The 6dσ level of OH⁸⁺ at R = 4 bohr

An electron in ℝ³ has H = −½Δ − 8/r_A − 1/r_B in atomic units, with A and B fixed 4 apart. In ξ = (r_A+r_B)/4 and η = (r_B−r_A)/4, 6dσ has axial angular momentum m = 0, 3 nodes in ξ and 2 nodes in η. We enclose the 6dσ eigenvalue E.

Bounds are rounded outwards (lower ones down, upper ones up). Gaps and percentages come from the printed numbers, unless stated otherwise.

At R = 0 the level is the 6d state of charge 9, at −9/8. 4sσ, 5pσ and 6dσ never cross, so at large R they end at −2 (n = 4 on A), −32/25 (n = 5 on A) and −8/9 (n = 6 on A), 6dσ with parabolic numbers n₁ = 3, n₂ = 2.

With E = −(1/8)p², 2r_Ar_B(H−E) splits into
X = −∂(ξ²−1)∂ + p²(ξ²−1) − 36ξ on ξ > 1 and Y = −∂(1−η²)∂ + p²(1−η²) − 28η on |η| < 1.
Let α be X's fourth eigenvalue, and β Y's third. Both grow with p, and they cancel at the p of 6dσ. So any p and λ with α ≥ λ ≥ −β prove E ≥ −(1/8)p², and the reverse inequalities prove the reverse.

For a lower bound take p = 2.92 and λ = −11, and put ν = 36/2p = 450/73 and x = 5.84(ξ−1). Expand in Laguerre functions, f = e^(−x/2) Σ cₖLₖ(x). X is the diagonal 11.68(k+1/2) − ν(ν−1) − 36, plus D†D with D = x d/dx + x/2 − 377/73. D†D is a sum of squares that link neighbouring k. Dropping the squares that reach k ≥ 5 can only lower X + 11. It leaves a diagonal tail ≥ 7.40 and this form, exact in the proof and rounded here:
−51.00c₀² − 39.32c₁² − 27.64c₂² − 15.96c₃² − 4.275c₄² + (5.164c₀ + c₁)² + (4.164c₁ + 2c₂)² + (3.164c₂ + 3c₃)² + (2.164c₃ + 4c₄)².
Gaussian elimination, here and below on the exact form, gives the pivots −24.3 (c₀), −19.9 (c₁), −10.1 (c₂), 6.62 (c₃), 0.409 (c₄). Each negative one counts an eigenvalue under λ, and with 3 negative pivots, α ≥ −11.

On series Σ (2l+1)uₗPₗ(η) of Legendre polynomials, Y − 11 has the form Σ [(2l+1)(l²+l−39)uₗ² + 28(l+1)(uₗ−uₗ₊₁)² + 8.5264(l+1)(l+2)(uₗ−uₗ₊₂)²/(2l+3)]. Dropping the squares that reach l ≥ 8 leaves a tail ≥ 33 and this symmetric 8×8 band matrix:
l | diagonal | to l+1 | to l+2 | pivot
0 | −5.316 | −28 | −5.684 | −5.32
1 | −16.77 | −56 | −10.23 | 131
2 | −4.699 | −84 | −14.62 | −3.82
3 | 36.18 | −112 | −18.95 | 1976
4 | 118.9 | −140 | −23.25 | 151
5 | 255.5 | −168 | −27.55 | 129
6 | 426.3 | −196 | – | 146
7 | 478.5 | – | – | 89.1
With 2 negative pivots, β ≥ 11 and E ≥ −(1/8)(2.92)² ≥ −1.066.

For an upper bound keep every square, but set the coefficients with k ≥ 5 or l ≥ 8 to zero, which can only raise α and β. At p = 2.88, λ = −11.5 and ν = 25/4, X + 11.5 gives
−51.55c₀² − 40.03c₁² − 28.51c₂² − 16.99c₃² − 5.473c₄² + (5.25c₀ + c₁)² + (4.25c₁ + 2c₂)² + (3.25c₂ + 3c₃)² + (2.25c₃ + 4c₄)² + (1.25c₄)²,
with pivots −24.0 (c₀), −19.8 (c₁), −10.3 (c₂), 6.29 (c₃), −0.777 (c₄), so α < −11.5. Y − 11.5 gives Σ [(2l+1)(l²+l−39.5)uₗ² + 28(l+1)(uₗ−uₗ₊₁)² + 8.2944(l+1)(l+2)(uₗ−uₗ₊₂)²/(2l+3)]:
l | diagonal | to l+1 | to l+2 | pivot
0 | −5.970 | −28 | −5.530 | −5.97
1 | −18.55 | −56 | −9.953 | 113
2 | −7.751 | −84 | −14.22 | −10.6
3 | 31.89 | −112 | −18.43 | 736
4 | 113.3 | −140 | −22.62 | 132
5 | 248.7 | −168 | −26.80 | 100
6 | 450.1 | −196 | – | 79.1
7 | 729.4 | – | – | −50.7
With 3 negative pivots, β < 11.5 and E < −1.036.

Keeping N Laguerre and L Legendre terms, and tuning p, gives these bounds on E. The spreads are the distances between the two bounds on α, and on β, at the true p.
N | L | α spread | β spread | lower | upper | gap/(−E) | time
0 | 0 | – | – | −2.96 | none | – | 8 ms
5 | 4 | 0.3 | 27 | −1.53 | −0.81 | 69% | 9 ms
5 | 6 | 0.3 | 5 | −1.12 | −1.00 | 11% | 7 ms
5 | 8 | 0.3 | 0.4 | −1.059 | −1.041 | 1.7% | 7 ms
6 | 10 | 0.0004 | 0.004 | −1.04862 | −1.04850 | 0.011% | 8 ms
6 | 12 | 0.0004 | 1×10⁻⁵ | −1.0485265 | −1.0485176 | 0.00085% | 8 ms
8 | 12 | 7×10⁻⁸ | 1×10⁻⁵ | −1.04852354 | −1.04852328 | 2.5×10⁻⁵% | 8 ms
8 | 14 | 7×10⁻⁸ | 1×10⁻⁸ | −1.0485233021 | −1.0485233002 | 1.8×10⁻⁷% | 8 ms
The first row, with no squares, solves 14p + 18/p − 324/p² = 58. With long cuts but one whole group of squares omitted, the bound is −1.91 without 28(1−η) (82% too low), −1.39 without D†D (33% too low) and −1.23 without p²(1−η²) (17% too low).

Uncertified, the eigenfunctions of X and Y for 6dσ have ⟨ξ⟩ = 2.115, ⟨ξ²⟩ = 5.642, ⟨η⟩ = 0.348 and ⟨η²⟩ = 0.288. So ⟨1/r_A⟩ = (1/2)(2.115 + 0.348)/(5.642 − 0.288) = 0.230, ⟨1/r_B⟩ = (1/2)(2.115 − 0.348)/(5.642 − 0.288) = 0.165. Their unrounded values give ⟨−½Δ⟩ = 0.957 and, by the virial theorem, dE/dR = 0.023.

Going through the components of 6d, cuts that reach a gap of 0.01% before rounding give:
level | ξ, η nodes | p | N | L | E
6dσ | 3, 2 | 2.9 | 6 | 10 | [−1.0487, −1.0485]
6dπ | 3, 1 | 2.9 | 6 | 9 | [−1.0301, −1.0300]
6dδ | 3, 0 | 2.9 | 6 | 7 | [−1.0165, −1.0163]
This proves 6dσ < 6dπ < 6dδ.